Band bottom of a hexagonal array of quantum dots with space group P6/mmm

A particle in the infinite continuum has H = −∇²/(4π²) + V. The cell is spanned by two unit vectors 120° apart and a perpendicular one of length 1. With centres in fractional coordinates, V = −1 in a ball of radius 0.16 centred at (0, 0, 0); V = −1 in balls of radius 0.12 centred at (1/3, 2/3, 1/4), (1/3, 2/3, 3/4), (2/3, 1/3, 1/4) and (2/3, 1/3, 3/4); and V = 0 elsewhere. Bound its least energy E₀.

Bounds are rounded outwards (lower ones down, upper ones up), and each term in a sum's upper bound is rounded up. Percentage widths come from the printed numbers.

The balls fill f = (4π/3)×0.16³/(√3/2) ≈ 0.0198115 and 4×(4π/3)×0.12³/(√3/2) ≈ 0.033432 of the cell. So ⟨V⟩ ≈ −0.0532435, its variance is σ² ≈ 0.0504086, and −1 ≤ E₀ ≤ −0.05324. Wave vectors are listed in the reciprocal basis, so exp(2πi G·r) is periodic for integers G = (h, j, l), and |G|² = (4/3)[h² + hj + j² + 0.75l²]. The ground state is periodic, and every wave but the constant has kinetic energy t = |G|² ≥ 1. Temple's bound is ⟨V⟩ − σ²/(1 − 1 − ⟨V⟩) ≥ −1.000, no better than min V. Capping all those t at 1 lowers H to 1 + V minus the projector on the constant. So E is a lower bound if 1 + V − E is positive, with harmonic mean at least 1. At E = −0.23075 that mean is 1/(0.0198115/0.23075 + 0.033432/0.23075 + 0.9467565/1.23075) ≈ 1.000007.

The Fourier coefficients are V(G) = Σ V f F S, where F = 3(sin x − x cos x)/x³ at x = 2π|G| × radius, and S is the mean of exp(−2πi G·r) over the centres. Let w sum |V(G)|² over a set of equivalent G, so that by Parseval the w total σ². Off the constant, H ≥ t − 1, so by the Schur complement any E below 0 with Σ w/(t − 1 − E) ≤ ⟨V⟩ − E is a lower bound. Try E = −0.07434, with F and w calculated from unrounded values:

G | count | t | x | F | S | w | w/(t − 0.92566) ≤
(0, 0, 1) | 2 | 1 | 1.01, 0.75 | 0.903, 0.944 | 1, 0 | 0.0006394 | 0.008602
(1, 0, 0) | 6 | 4/3 | 1.16, 0.87 | 0.872, 0.926 | 1, −0.5 | 1.91×10⁻⁵ | 0.000047
(1, 0, 1) | 12 | 7/3 | 1.54, 1.15 | 0.783, 0.873 | 1, 0 | 0.002889 | 0.002053
(1, 1, 0) | 6 | 4 | 2.01, 1.51 | 0.650, 0.790 | 1, 1 | 0.009266 | 0.003014
(0, 0, 2) | 2 | 4 | 2.01, 1.51 | 0.650, 0.790 | 1, −1 | 0.000367 | 0.000120
(1, 1, 1) | 12 | 5 | 2.25, 1.69 | 0.578, 0.743 | 1, 0 | 0.00157 | 0.000386
(2, 0, 0) | 6 | 16/3 | 2.32, 1.74 | 0.555, 0.728 | 1, −0.5 | 8.23×10⁻⁶ | 0.000002
(1, 0, 2) | 12 | 16/3 | 2.32, 1.74 | 0.555, 0.728 | 1, 0.5 | 0.006438 | 0.001461

The remaining 0.02921, or 58% of σ², has t ≥ 19/3 and adds at most 0.005402. The total, 0.021087, is under ⟨V⟩ − E ≥ 0.021096, so E₀ ≥ −0.07434, which beats −0.23075.

Now keep all waves below t = Λ, and write [g] for a function's matrix in them. Schur's bound subtracts ([V²] − [V]²)/(Λ − 1 − E) from [V]. Capping the kinetic energy at Λ replaces [V] by [1/(Λ + V − E)]⁻¹ − Λ + E, since a positive g is at least [1/g]⁻¹. Either way, E is a lower bound if t plus that matrix has no eigenvalue below E.

waves | Λ | Ritz (upper) | Schur | capped | width/(⟨V⟩ − E₀) | time
1 | 1 | −0.05 | −0.26 | −0.24 | 2172% | 4 ms
21 | 4 | −0.055 | −0.072 | −0.072 | 194% | 4 ms
59 | 19/3 | −0.0598 | −0.0666 | −0.0661 | 72% | 10 ms
145 | 12 | −0.0610 | −0.0635 | −0.0634 | 27% | 28 ms
405 | 25 | −0.06191 | −0.06251 | −0.06250 | 6.7% | 0.2 s
1057 | 44 | −0.06199 | −0.06227 | −0.06227 | 3.2% | 2.7 s

So −0.06227 ≤ E₀ ≤ −0.06199. The table's percentages take ⟨V⟩ − E₀ as 0.0087465. From 145 waves on, the width falls about as Λ^−1.7. The Ritz state has kinetic energy 0.010, and 3.1% and 4.1% of its weight in the two sets of balls, which fill 2.0% and 3.3%.

Second-order perturbation theory has Σw/t ≈ 0.000639 + 0.000014 + 0.001238 + 0.002317 + 0.000092 + 0.000314 + 0.000002 + 0.001207, plus at most 0.004613. Its energy, in [−0.06368, −0.05906], isn't placed on either side of E₀ by these bounds.

At other strengths:

V scaled by | ⟨V⟩ | capped, one wave | E₀ from 405 waves
−1 | 0.05324 | 0.02698 | [0.04641, 0.04680]
0.25 | −0.01331 | −0.01735 | [−0.013821, −0.013789]
1 | −0.05324 | −0.23075 | [−0.06250, −0.06191]
4 | −0.21297 | −3.06939 | [−0.554, −0.527]